Casimir bounds for Fe₁₄ as a triakis octahedron

All 14 sites are Fe³⁺ (s = 5/2). H = Σ J Sᵢ·Sⱼ over 36 bonds (model values, cm⁻¹):
J = 50 on the path 1–2–…–13, 1–4, 1–12, 2–4, 2–6, 2–7, 2–8, 2–12, 2–14, 3–6, 4–6, 4–10, 4–12, 4–13, 5–10, 6–8, 6–9, 6–10, 8–10, 8–11, 8–12, 8–14, 10–12, 10–13, 12–14
Bound E₀, the lowest of its 7.8×10¹⁰ energies, by splitting H into solvable pieces.

Bounds are rounded outwards (lower ones down, upper ones up). Gaps, the slack and its shares come from the printed numbers.

If H is a sum of pieces, E₀ is at least the sum of their lowest eigenvalues. S(A) sums the spins on the sites A, so S(A)² = Σ s(s+1) + 2Σ Sᵢ·Sⱼ. Two such spins of sizes a and b, coupled to c (written a ⊗ b → c), have S(A)·S(B) = [c(c+1) − a(a+1) − b(b+1)]/2. Images are under the 48 symmetries generated by (3 14)(4 12)(5 11)(6 8), (2 4)(5 7)(8 10)(13 14) and (1 3 7 14)(4 6 8 12)(5 9 11 13).

Minimizing each bond, E₀ ≥ −36×50×(5/2)×(5/2 + 1) = −15750. That would need S₂·S(1,3,4,6,7,8,12,14) = −8×8.75 = −70, below its minimum −52.5.

A star is a site with some of its neighbours. A linear program shares the couplings among stars:
  25 S₂·S(1,3,4,7,8,14) ≥ −25×(5/2)×(15 + 1) = −1000 [12 images]
Pairs in several pieces get their full J: 2×25 = 50 on 1–2, 2–4 (and pairs equivalent by symmetry). So E₀ ≥ −12×1000 = −12000. No weights do better: ⟨Sᵢ·Sⱼ⟩ = −6.875 on 1–2; −6.25 on 2–4 (and images) obeys all such inequalities at this energy. But it makes S(1,2,4,12)² = 35 + 2×(−3×6.875 − 3×6.25) = −43.75, below its minimum 0.

Adding triangles and tetrahedra:
  25 S₂·S(1,3,7,14) ≥ −25×(5/2)×(10 + 1) = −687.5 [6 images]
  12.5 S(1,2,4,12)² ≥ 0 [8 images]
Pairs in several pieces get their full J: 2×25 = 50 on 1–2, 2–4 (and pairs equivalent by symmetry). Subtract the squares' s(s+1) terms, 400×8.75 = 3500. So E₀ ≥ −6×687.5 − 3500 = −7625. Bicliques such as S(2,4)·S(1,3,6,12) gain nothing.

S(A)², S(B)² and S(A)·S(B) commute, so mixed pieces are solvable too, bonded or not:
  50 S₁·S(2,4,12) + 12.5 S(2,4,12)² is least at 5/2 ⊗ 9/2 → 2: 50×(−13.75) + 12.5×24.75 = −378.125 [8 images]
Pairs in several pieces get their full J: 2×25 = 50 on 2–4 (and pairs equivalent by symmetry). Subtract the squares' s(s+1) terms, 300×8.75 = 2625. So E₀ ≥ −8×378.125 − 2625 = −5650.

Any state's mean energy bounds E₀ from above. A collinear state with 2, 4, 8, 10 down frustrates 1–12, 2–4, 2–8, 3–6, 4–10, 5–6, 6–7, 6–9, 8–10, 11–12, 12–13, 12–14 and gives −24×312.5 + 12×312.5 = −3750. In a coupled state Sᵢ acts as gᵢS(A) (projection theorem), with g = 1 at first. Joining A to B adds the energy K times the product S(A)·S(B), where K = Σ J gᵢgⱼ over the bonds between them:
  Align S(1,3,5,13) to 10: g = 1/4.
  Align S(2,10) to 5: g = 1/2.
  Align S(6,12) to 5: g = 1/2.
  Align S(7,9,11,14) to 10: g = 1/4.
  S(7,9,11,14) with S₈, 10 ⊗ 5/2 → 15/2: product (63.75 − 110 − 8.75)/2 = −27.5, K = 4×50×(1/4) = 50, energy −1375; g scales by (110 − 27.5)/63.75 = 22/17 and −5/17.
  S(1,3,5,13) with S₄, 10 ⊗ 5/2 → 15/2: product (63.75 − 110 − 8.75)/2 = −27.5, K = 4×50×(1/4) = 50, energy −1375; g scales by (110 − 27.5)/63.75 = 22/17 and −5/17.
  S(1,3,4,5,13) with S(7,8,9,11,14), 15/2 ⊗ 15/2 → 15: product (240 − 63.75 − 63.75)/2 = 56.25, K = 0, energy 0; g scales by 1/2 and 1/2.
  S(2,10) with S(6,12), 5 ⊗ 5 → 5: product (30 − 30 − 30)/2 = −15, K = 4×50×(1/2)×(1/2) = 50, energy −750; g scales by 1/2 and 1/2.
  S(1,3,4,5,7,8,9,11,13,14) with S(2,6,10,12), 15 ⊗ 5 → 10: product (110 − 240 − 30)/2 = −80, K = 16×50×(11/68)×(1/4) + 8×50×(−5/34)×(1/4) = 300/17, energy −24000/17.
So E₀ ≤ −2×1375 − 750 − 24000/17 = −83500/17, with S = 10.

method | certified E₀ | relative gap to −5117.4
36 bonds | ≥ −15750.0 | 208%
+ 1514 stars | ≥ −12000.0 | 134%
+ 40 triangles and tetrahedra | ≥ −7625.0 | 49%
+ 150 bicliques | ≥ −7625.0 | 49%
8 pieces as above | ≥ −5650.0 | 10%
SDP, ⟨O†O⟩ ≥ 0 for O linear in the spins (7 moments, <0.1 s) | ≥ −6125.1 | 20%
SDP, O quadratic (145 moments, 0.3 s) | ≥ −5331.7 | 4.2%
collinear | ≤ −3750.0 | 27%
coupled | ≤ −4911.7 | 4.0%
matrix-product state (80 multiplets kept, S = 9, 18 s) | ≤ −5117.4 | 0

Uncertified ⟨Sᵢ·Sⱼ⟩, averaged over images, in the matrix-product state (coupled state in brackets): −4.80 (−4.45) on 1–2, 1.07 (0.71) on 2–4. The last split's slack, −5117.4 + 5650 = 532.6, divides among its pieces by how far their means in that state (from unrounded correlations) exceed their minima:
piece | mean | minimum | share with images
50 S₁·S(2,4,12) + 12.5 S(2,4,12)² | −311.6 | −378.125 | 100%